Closed-walk bounds for the Γ-matrix Kitaev model on the diamond-decorated honeycomb lattice, K = (1, 1)

Eight-level systems, each with seven anticommuting Hermitian matrices Γ that square to 1, sit on the infinite honeycomb lattice with every bond replaced by a bonded pair of sites, each joined to both its ends. Its 2D cell has eight sites (A1, A2, B1 to B6), and B3(−1,0) is B3 shifted by (−1,0) cells. Each cell's 15 bonds form two symmetry classes:
class 1, K₁ = 1: A1–B1, A1–B2, A1–B3(−1,0), A1–B4(−1,0), A1–B5, A1–B6, A2–B1, A2–B2, A2–B3, A2–B4, A2–B5(0,1), A2–B6(0,1) (making a connected net)
class 2, K₂ = 1: B1–B2, B3–B4, B5–B6 (making dimers)
A site uses a different Γ for each of its bonds in H = Σ K ΓᵢΓⱼ. Bound the ground-state energy per site, e, without assuming a flux sector.

Bounds are rounded outwards (lower ones down, upper ones up), and any percentage after “over” down. Gaps come from the printed bounds.

Kitaev's mapping turns H into free Majorana fermions with conserved bond signs uᵢⱼ = −uⱼᵢ = ±1. For the best signs, e = −⟨|ε|⟩/2, averaged over the eigenvalues ε of Mᵢⱼ = iKuᵢⱼ. Row sums show |ε| ≤ 6. The moments μₙ = ⟨εⁿ⟩ count closed walks, and odd loops cancel against their reverses. Let w₁ be the mean product of iu around these loops, from −1 (π flux) to 1:
w₁: A1–B1–A2–B2, three squares a cell
With ΣK² = 6 at A1 and 3 at B1,
  μ₂ = 15/4
  μ₄ = 111/4 + 3w₁
  μ₆ = 957/4 + (117/2)w₁
  μ₈ = 8811/4 + 858w₁ + 24v
where −1 ≤ v ≤ 1 averages the six further loops a cell that 8 steps can trace.

Cauchy–Schwarz gives e ≥ −√μ₂/2 ≥ −0.9683. An even polynomial that touches t = |ε| from above at 1 and 3 uses more:
  171 + 235t² − 23t⁴ + t⁶ − 384t = (t − 1)²(t − 3)²(19 + 8t + t²) ≥ 0.
Averaging gives 384⟨|ε|⟩ ≤ 2613/4 − (21/2)w₁, which is at most 2655/4, at w₁ = −1. So e ≥ −885/1024 > −0.8643.

For a trial sector, take u = 1 along each bond as listed, but −1 on A1–B5, A2–B2 and A2–B4, repeated in every cell. Then w₁ = −1, and this sector has μ₄ = 99/4 and μ₆ = 723/4. Hölder's inequality gives e ≤ −√(μ₂³/μ₄)/2 ≤ −0.7298, and polynomials under |ε| of degree 8, 12 and 60 give −0.7868, −0.8200 and −0.8355. An uncertified band sum is −0.8359.

Any even polynomial above |ε| on [0, 6] bounds e from below once every loop is given its worst flux. A linear program picks one of each degree, and Sturm's theorem checks it. The last two columns describe the uncertified optimum, and like the gap they use the loop relations.
degree | loop types | e ≥ | with loop relations | relative gap to −0.8355 | touches at t | w₁
2 | 0 | −0.9683 | −0.9683 | 16% | 1.9 | –
4 | 1 | −0.9456 | −0.9456 | 13% | 1.8, 6.0 | −1
6 | 1 | −0.8574 | −0.8574 | 2.6% | 0.9, 2.8 | −0.90
8 | 2 | −0.8574 | −0.8553 | 2.4% | 0.9, 2.7, 6.0 | −1
10 | 2 | −0.8456 | −0.8456 | 1.2% | 0.7, 2.3, 2.9 | −0.99
12 | 15 | −0.8456 | −0.8454 | 1.2% | 0.7, 2.2, 2.8, 6.0 | −1
14 | 69 | −0.8456 | −0.8429 | 0.89% | 0.7, 1.8, 2.6, 3.0 | −0.98
The 1952 loop relations at degree 14 are among the linear inequalities that follow when two loops' signs fix that of a third.

The best lower bound is the table's entry for degree 14 with loop relations, from a separate polynomial that isn't printed. So −0.8429 ≤ e ≤ −0.8355. At degree 14 with the loop relations, w₁ ≥ −0.43 would force e ≥ −0.8353, so over 71% of those squares have π flux.